A stack of five layers of electrons

Fermions with the Coulomb interaction fill parallel planes, each with density 1/(πr_s²) and a neutralizing background in that plane, with no tunnelling. In Hartree units, we bound the ground-state energy per particle, ε, for d = 0.4, 1 and 3.

Layer | Height z | Charge | r_s | Flavours | Principal masses
1 | 0 | −1 | 1.5 | 4 | 1, 4
2 | d | −1 | 1.5 | 2 | 0.5, 4.5
3 | 2d | −1 | 0.8 | 4 | 5
4 | 4d | −1 | 1.5 | 1 | 1, 9
5 | 5d | −1 | 0.8 | 6 | 0.5

Bounds on ε are rounded outwards (lower ones down, upper ones up). Gaps and the trial's gain come from the printed numbers.

A layer with ν flavours has kinetic energy at least t = 1/(ν m r_s²), and its Fermi sea has the exchange energy −8/(3π√ν r_s), with m the masses' geometric mean and exchange reduced by the ellipse. From above, each layer is independently a sea, a polarized sea or a crystal (a polarized determinant of Gaussians on a triangular lattice). Let x be its share of the particles.

Layer | Share x | t | Exchange | Best state | Kinetic | Potential
1 | 64/642 | 0.0556 | −0.275 | polarized | 0.2222 | −0.5493
2 | 64/642 | 0.1481 | −0.372 | polarized | 0.2963 | −0.5259
3 | 225/642 | 0.0781 | −0.531 | crystal | 0.3936 | −1.1459
4 | 64/642 | 0.1481 | −0.526 | sea | 0.1481 | −0.5259
5 | 225/642 | 0.5208 | −0.433 | sea | 0.5208 | −0.4332
So Σxt = 0.2450 and ε ≤ −0.326.

From below (Onsager, Lieb–Narnhofer), smear each charge of layer i, and its background, over a ball of radius Rᵢ, and let zᵢⱼ be the layers' distances. By Newton's theorem that can only lower repulsion. The smeared energy is positive, once the self-energies 3x/(5R) are added. A sheet's potential is −2πn|z|, so unsmearing the backgrounds costs xᵢ⟨|zᵢⱼ + h − h′| − zᵢⱼ⟩/r_s,j² for each ordered pair of layers, h and h′ being heights in their balls. Within a layer that's 18xR/(35r_s²). For hollow shells 3/5 and 18/35 become 1/2 and 2/3.

d = 0.4 | 1 | 2 | 3 | 4 | 5
R | 0.93 | 0.78 | 0.74 | 0.77 | 0.78
R/r_s | 0.62 | 0.52 | 0.93 | 0.51 | 0.98
self-energy | 0.0643 | 0.0767 | 0.2842 | 0.0777 | 0.2696
own background | 0.0212 | 0.0178 | 0.2084 | 0.0175 | 0.2197
The overlap 4–5 (0.77 + 0.78 > 0.4) costs 0.0363, 2–3 (0.78 + 0.74 > 0.4) costs 0.0346, 1–2 (0.93 + 0.78 > 0.4) costs 0.0132, 1–3 (0.93 + 0.74 > 0.8) costs 0.0083 and 3–4 (0.74 + 0.77 > 0.8) costs 0.0046. The remaining overlaps 1–4, 2–4 and 3–5 together cost 0.0004. So ε ≥ 0.2450 − 0.7725 − 0.4846 − 0.0974, which certifies −1.110.

d = 1 | 1 | 2 | 3 | 4 | 5
R | 1.34 | 1.06 | 0.84 | 1.13 | 0.83
R/r_s | 0.89 | 0.71 | 1.1 | 0.75 | 1.0
self-energy | 0.0446 | 0.0564 | 0.2503 | 0.0529 | 0.2533
own background | 0.0305 | 0.0242 | 0.2366 | 0.0257 | 0.2337
The overlap 4–5 (1.13 + 0.83 > 1) costs 0.0075, 2–3 (1.06 + 0.84 > 1) costs 0.0061 and 1–2 (1.34 + 1.06 > 1) costs 0.0057. The remaining overlap 1–3 costs less than 0.0001. So ε ≥ 0.2450 − 0.6575 − 0.5507 − 0.0194, which certifies −0.983.

d = 3 | 1 | 2 | 3 | 4 | 5
R | 1.62 | 1.62 | 0.86 | 1.62 | 0.86
R/r_s | 1.1 | 1.1 | 1.1 | 1.1 | 1.1
self-energy | 0.0369 | 0.0369 | 0.2445 | 0.0369 | 0.2445
own background | 0.0369 | 0.0369 | 0.2422 | 0.0369 | 0.2422
The overlap 1–2 costs less than 0.0001. So ε ≥ 0.2450 − 0.5997 − 0.5951 − 0.0001, which certifies −0.950.

ε ≥ | d = 0.4 | d = 1 | d = 3
equal shells | −1.173 (R = 0.62) | −1.049 (R = 0.73) | −1.035 (R = 0.78)
unequal shells | −1.169 | −1.032 | −0.997
unequal balls | −1.110 | −0.983 | −0.950
best gap/0.571, the trial's gain over Σxt | 137% | 115% | 109%